Cluster expansion of a lattice gas on the honeycomb lattice: how to share the energy among clusters

The infinite honeycomb lattice consists of the integer points (x, y) with x − y not divisible by 3, with metric R² = x² + xy + y². Each site has an occupation n = 0 or 1, and H = Σ V nᵢnⱼ + Σ W nᵢnⱼnₖ + Σ Y nᵢnⱼnₖnₗ − Σ μ nᵢ, counting each pair once, with couplings labelled by symmetry class. W₁ acts on every image of the triangle (1,0), (2,0), (0,1) (3 per site). W₂ acts on every image of the right triangle (−1,0), (1,0), (0,1) (6 per site). W₃ acts on every image of the equilateral triangle (2,0), (0,1), (1,2) (1 per site). Y acts on every image of the centred triangle (1,−1), (1,0), (2,0), (0,1) (1 per site).

class | R² | example | pairs per site
1 | 1 | (1,0) to (0,1) | 3/2
2 | 3 | (2,0) to (0,1) | 3

Bound the ground-state energy per site, E₀, for (V₁, V₂, W₁, W₂, W₃, Y, μ) = (3, 1, 1, 1, 1, 1, 7), (3, 1, 1, 2, −1, −1, 21) and (4, 2, 1, 1, 1, 1, 23).

Lower bounds given as decimals are rounded down. Gaps come from the printed bounds.

With spatial averages θ = ⟨n⟩, P = ⟨nᵢnⱼ⟩, T = ⟨nᵢnⱼnₖ⟩ and U = ⟨nᵢnⱼnₖnₗ⟩, the energy per site is E = (3/2)V₁P₁ + 3V₂P₂ + 3W₁T₁ + 6W₂T₂ + W₃T₃ + YU − μθ. If a cluster's energy ε averages to E over its symmetry images, then E₀ ≥ min ε. Equal shares divide each coefficient by the number of such terms in the cluster. Optimized shares, from a linear program, move weight between terms that are congruent under the lattice's symmetries. Consistent marginals also allow differences of congruent products that are not in H, which average to zero too. Every bound is checked exactly on all states. The clusters need not be nested, and a site's letter also stands for its value.

sites | cluster | terms in θ, P₁, P₂, T₁, T₂, T₃, U | states up to symmetry
7 | a (3,−2), b (1,−1), c (−1,0), d (1,0), e (2,0), f (0,1), g (1,2) | 7, 3, 9, 3, 6, 3, 1 | 40
8 | a (1,0), b (2,0), c (−1,1), d (0,1), e (2,1), f (3,1), g (0,2), k (1,2) | 8, 8, 10, 10, 12, 2, 2 | 88
10 | a (0,−1), b (1,−1), c (−1,0), d (1,0), e (2,0), f (−1,1), g (0,1), k (2,1), l (0,2), m (1,2) | 10, 11, 14, 14, 24, 4, 2 | 288
12 | a (0,−2), b (2,−2), c (0,−1), d (1,−1), e (−2,0), f (−1,0), g (1,0), k (2,0), l (−1,1), m (0,1), o (−2,2), p (0,2) | 12, 12, 18, 18, 24, 2, 6 | 430

The 7-site cluster can be checked by hand. The table below lists its states up to symmetry, with their sums of the terms in θ, P₁, P₂, T₁, T₂, T₃, U, and their energies.
For (3, 1, 1, 1, 1, 1, 7), equal shares for (θ, P₁, P₂, T₁, T₂, T₃, U) are (−1, 3/2, 1/3, 1, 1, 1/3, 1), which gives ε₁ ≥ −4. Adding (23/24)(a + c + g) − (7/12)(b + e + f) − (9/8)d − (7/24)(ab + ae + bc + cf + eg + fg) + (7/12)(be + bf + ef), which averages to 0, gives ε₁′ ≥ −9/4.
For (3, 1, 1, 2, −1, −1, 21), equal shares are (−3, 3/2, 1/3, 1, 2, −1/3, −1), which gives ε₂ ≥ −16. Adding (31/15)(a + c + g) − (11/30)(b + e + f) − (51/10)d, which averages to 0, gives ε₂′ ≥ −109/10.
For (4, 2, 1, 1, 1, 1, 23), equal shares are (−23/7, 2, 2/3, 1, 1, 1/3, 1), which gives ε₃ ≥ −92/7. Adding (73/35)(a + c + g) − (39/35)(b + e + f) − (102/35)d − (7/30)(ab + ae + bc + cf + eg + fg) + (7/15)(be + bf + ef), which averages to 0, gives ε₃′ ≥ −49/5.

abcdefg | sums of its terms | 6ε₁ | 24ε₁′ | 6ε₂ | 30ε₂′ | 21ε₃ | 30ε₃′
0000000 | 0, 0, 0, 0, 0, 0, 0 | 0 | 0 | 0 | 0 | 0 | 0
0000001 | 1, 0, 0, 0, 0, 0, 0 | −6 | −1 | −18 | −28 | −69 | −36
0000010 | 1, 0, 0, 0, 0, 0, 0 | −6 | −38 | −18 | −101 | −69 | −132
0000011 | 2, 0, 1, 0, 0, 0, 0 | −10 | −38 | −34 | −119 | −124 | −155
0000110 | 2, 0, 1, 0, 0, 0, 0 | −10 | −54 | −34 | −192 | −124 | −230
0000111 | 3, 0, 3, 0, 0, 1, 0 | −10 | −45 | −50 | −210 | −158 | −230
0001000 | 1, 0, 0, 0, 0, 0, 0 | −6 | −51 | −18 | −243 | −69 | −186
0001001 | 2, 0, 0, 0, 0, 0, 0 | −12 | −52 | −36 | −271 | −138 | −222
0001010 | 2, 1, 0, 0, 0, 0, 0 | −3 | −53 | −27 | −299 | −96 | −258
0001011 | 3, 1, 1, 0, 1, 0, 0 | −1 | −29 | −31 | −257 | −130 | −251
0001110 | 3, 2, 1, 1, 0, 0, 0 | 8 | −9 | −28 | −315 | −88 | −266
0001111 | 4, 2, 3, 1, 2, 1, 0 | 20 | 48 | −20 | −213 | −80 | −206
0010001 | 2, 0, 0, 0, 0, 0, 0 | −12 | −2 | −36 | −56 | −138 | −72
0010011 | 3, 0, 2, 0, 0, 0, 0 | −14 | −38 | −50 | −137 | −179 | −178
0010100 | 2, 0, 0, 0, 0, 0, 0 | −12 | −39 | −36 | −129 | −138 | −168
0010101 | 3, 0, 1, 0, 0, 0, 0 | −16 | −39 | −52 | −147 | −193 | −191
0010110 | 3, 0, 2, 0, 0, 0, 0 | −14 | −54 | −50 | −210 | −179 | −253
0010111 | 4, 0, 4, 0, 0, 1, 0 | −14 | −45 | −66 | −228 | −213 | −253
0011001 | 3, 0, 0, 0, 0, 0, 0 | −18 | −53 | −54 | −299 | −207 | −258
0011011 | 4, 1, 2, 0, 2, 0, 0 | 1 | −5 | −35 | −215 | −164 | −244
0011100 | 3, 1, 0, 0, 0, 0, 0 | −9 | −54 | −45 | −327 | −165 | −294
0011101 | 4, 1, 1, 0, 1, 0, 0 | −7 | −30 | −49 | −285 | −199 | −287
0011110 | 4, 2, 2, 1, 1, 0, 0 | 10 | 15 | −32 | −273 | −122 | −259
0011111 | 5, 2, 4, 1, 3, 1, 0 | 22 | 72 | −24 | −171 | −114 | −199
0100110 | 3, 0, 3, 0, 0, 0, 0 | −12 | −48 | −48 | −273 | −165 | −294
0100111 | 4, 0, 5, 0, 0, 1, 0 | −12 | −39 | −64 | −291 | −199 | −294
0101110 | 4, 3, 3, 3, 0, 0, 1 | 33 | 105 | −27 | −321 | −24 | −180
0101111 | 5, 3, 5, 3, 2, 1, 1 | 45 | 162 | −19 | −219 | −16 | −120
0110101 | 4, 0, 3, 0, 0, 0, 0 | −18 | −54 | −66 | −228 | −234 | −276
0110111 | 5, 0, 7, 0, 0, 2, 0 | −12 | −30 | −80 | −309 | −233 | −294
0111101 | 5, 2, 3, 1, 2, 0, 0 | 12 | 39 | −36 | −231 | −156 | −252
0111111 | 6, 3, 7, 3, 4, 2, 1 | 57 | 219 | −11 | −117 | −8 | −60
1010001 | 3, 0, 0, 0, 0, 0, 0 | −18 | −3 | −54 | −84 | −207 | −108
1010011 | 4, 0, 2, 0, 0, 0, 0 | −20 | −39 | −68 | −165 | −248 | −214
1010111 | 5, 0, 5, 0, 0, 1, 0 | −18 | −45 | −82 | −246 | −268 | −276
1011001 | 4, 0, 0, 0, 0, 0, 0 | −24 | −54 | −72 | −327 | −276 | −294
1011011 | 5, 1, 2, 0, 2, 0, 0 | −5 | −6 | −53 | −243 | −233 | −280
1011111 | 6, 2, 5, 1, 4, 1, 0 | 24 | 96 | −28 | −129 | −148 | −192
1110111 | 6, 0, 9, 0, 0, 3, 0 | −12 | −21 | −96 | −327 | −267 | −294
1111111 | 7, 3, 9, 3, 6, 3, 1 | 69 | 276 | −3 | −15 | 0 | 0

For (3, 1, 1, 1, 1, 1, 7), take particles only where x − y ≡ 1, 5 mod 9 (6-site cell). Its moments (θ, P₁, P₂, T₁, T₂, T₃, U) are (1/3, 0, 1/9, 0, 0, 0, 0), so E₀ ≤ −2. The table gives a lowest state of each cluster under equal shares, and its lower bounds. Gaps, in brackets, are relative to the ordering energy (a uniformly random configuration’s energy minus this one’s), −5/16 + 2 = 27/16. Consistent marginals gain nothing over optimized shares on these clusters.

sites | lowest state | equal | optimized
7 | 1011001 | −4 (119%) | −9/4 (15%)
8 | 01100110 | −29/10 (53%) | −2
10 | 0100010101 | −263/110 (23%) | −2
12 | 110010010011 | −7/2 (89%) | −2

So E₀ = −2. On 7 sites equal shares pick 1011001, which, averaged over the cluster's symmetries, gives ⟨b⟩ = 0 but ⟨a⟩ = 1, although these are congruent.

For (3, 1, 1, 2, −1, −1, 21), take particles only where x − y ≡ 2 mod 3 (2-site cell). Its moments are (1/2, 0, 1/2, 0, 0, 1/2, 0), so E₀ ≤ −19/2. Gaps, in brackets, are relative to the ordering energy, −111/16 + 19/2 = 41/16. Consistent marginals gain nothing over optimized shares on these clusters.

sites | lowest state | equal | optimized
7 | 1110111 | −16 (254%) | −109/10 (55%)
8 | 01110101 | −185/16 (80%) | −19/2
10 | 1110110111 | −10.203 (27%) | −19/2
12 | 110111010111 | −85/8 (44%) | −19/2

So E₀ = −19/2. On 7 sites equal shares pick 1110111, which gives ⟨d⟩ = 0 but ⟨a⟩ = 1.

For (4, 2, 1, 1, 1, 1, 23), take particles only where 4x − y ≡ 1, 2, 4, 11 mod 12 (8-site cell). Its moments are (1/2, 1/6, 1/6, 0, 1/12, 0, 0), so E₀ ≤ −9. Gaps, in brackets, are relative to the ordering energy, −115/16 + 9 = 29/16. Consistent marginals gain nothing over optimized shares on these clusters.

sites | lowest state | equal | optimized
7 | 1011001 | −92/7 (229%) | −49/5 (44%)
8 | 01100111 | −429/40 (95%) | −9
10 | 1110110111 | −10.699 (94%) | −9
12 | 110011110011 | −12 (166%) | −9

So E₀ = −9.

The linear programs for the two largest clusters took 0.2 s on 10 sites and 0.2 s on 12 sites.